Chiral Rabi model with a cross-Kerr term: lowest level of a sector

A doublet (σz = ±1, σ₊ = σ₋† = |↑⟩⟨↓|) couples to untruncated oscillators a and b. In units of a's quantum,
H = a†a + 2b†b + σz + 0.1a†a b†b + 0.4(aσ₊ + a†σ₋) + 0.4(b†σ₊ + bσ₋).
Enclose the lowest energy E among the states that H connects to |0,0,↓⟩ (no quanta in a, none in b).

Bounds and percentage ranges are rounded outwards (lower ends down, upper ends up). Gaps, misses and percentage errors come from the printed numbers.

aσ₊ annihilates |0,0,↓⟩, and b†σ₊ and a†σ₋ alternately generate |0,0,↓⟩, |0,1,↑⟩, |1,1,↓⟩, |1,2,↑⟩, |2,2,↓⟩, …. In this chain d(n) = ⟨n|H|n⟩ and β(n) = ⟨n−1|H|n⟩², counting sites from 0.
|j,j,↓⟩: d(2j) = j + 2j − 1 + 0.1j² = 0.1j² + 3j − 1, β(2j) = 0.16j.
|j,j+1,↑⟩: d(2j+1) = j + 2(j+1) + 1 + 0.1j(j+1) = 0.1j² + 3.1j + 3, β(2j+1) = 0.16(j+1).
Thus d = −1, 3, 2.1, 6.2, 5.4, 9.6, 8.9, 13.2, … and β = 0, 0.16, 0.16, 0.32, 0.32, 0.48, 0.48, 0.64, ….

For any weight q > 0, a link can lower the energy by at most qψ(n)² + (β/q)ψ(n−1)², by a completed square. So H ≥ diag R, with R(n) = d(n) − q(n) − β(n+1)/q(n+1) and q(0) = 0. The weights q(2j) = j and q(2j+1) = 3.2(j+1) give
R(2j) = 0.1j² + 3j − 1 − j − 0.05 = 0.1j² + 2j − 1.05,
R(2j+1) = 0.1j² + 3.1j + 3 − 3.2(j+1) − 0.16 = 0.1j² − 0.1j − 0.36.
So R = −1.05, −0.36, 1.05, −0.36, 3.35, … and E ≥ R(0) = −1.05.

Now keep sites 0 to 3 exact. For the tail, q(2j) = 2.5j and q(2j+1) = 2.5(j+1) give
R(2j) = 0.1j² + 3j − 1 − 2.5j − 0.064 = 0.1j² + 0.5j − 1.064,
R(2j+1) = 0.1j² + 3.1j + 3 − 2.5(j+1) − 0.064 = 0.1j² + 0.6j + 0.436.
Beyond site 3, R(n) ≥ R(4) = 0.336 ≥ x = −1.0403, so there the pivots of H − x, eliminated inwards by p(n) = d(n) − x − β(n+1)/p(n+1), are at least q(n). From q(4) = 5, rounding down:
p(3): 7.2403 − 0.32/5 → 7.1763
p(2): 3.1403 − 0.32/7.1763 → 3.0957
p(1): 4.0403 − 0.16/3.0957 → 3.9886
p(0): 0.0403 − 0.16/3.9886 → 0.0001
All are positive, so E ≥ −1.0403. The state ψ = (100, −10, 1) has Σψ² = 10101 and Σdψ² = −10000 + 300 + 2.1 = −9697.9, and the links subtract 2(1000√0.16 + 10√0.16) ≥ 808, so ⟨H⟩ ≤ (−9697.9 − 808)/10101 ≤ −1.04.

The coupling lowers the level by S = d(0) − E ≈ 0.0401. Each row is a separate certificate, whose pivots keep more digits than the worked ones.
last site kept | lower (pivots) | upper (chain cut there) | gap/S | time
1 | −1.04024 | −1.03960 | 0.016 | 3 ms
2 | −1.040120 | −1.040108 | 3.0e-4 | 3 ms
3 | −1.040116051 | −1.040115985 | 1.6e-6 | 4 ms

The bound −1.05 misses by 25% of S, of which 73% is ⟨R⟩ − R(0) and 27% the dropped squares. Uncertified, ⟨a†a⟩ ≈ 1.67e-4, ⟨b†b⟩ ≈ 0.0101 and ⟨σz⟩ ≈ −0.980.

Second-order perturbation theory about site 0 gives −1 − 0.16/4 ≈ −1.040000000, which is too high by 0.29% of S. Fourth order adds (0.16/4²)(0.16/4 − 0.16/3.1) ≈ −0.000116129, and the sum, −1.040116129, is too low by 1.9e-4% to 3.6e-4% of S.

With the couplings scaled by λ, new round weights, and the miss and S taken from each row's upper bound:
λ | bound from the least R | E | its miss/S
0.25 | −1.003125 | [−1.002501, −1.002500] | 25%
0.5 | −1.01250 | [−1.01001, −1.01000] | 25%
1.5 | −1.1125 | [−1.0906, −1.0905] | 24%
2 | −1.2000 | [−1.1619, −1.1618] | 24%
3 | −1.4500 | [−1.3693, −1.3692] | 22%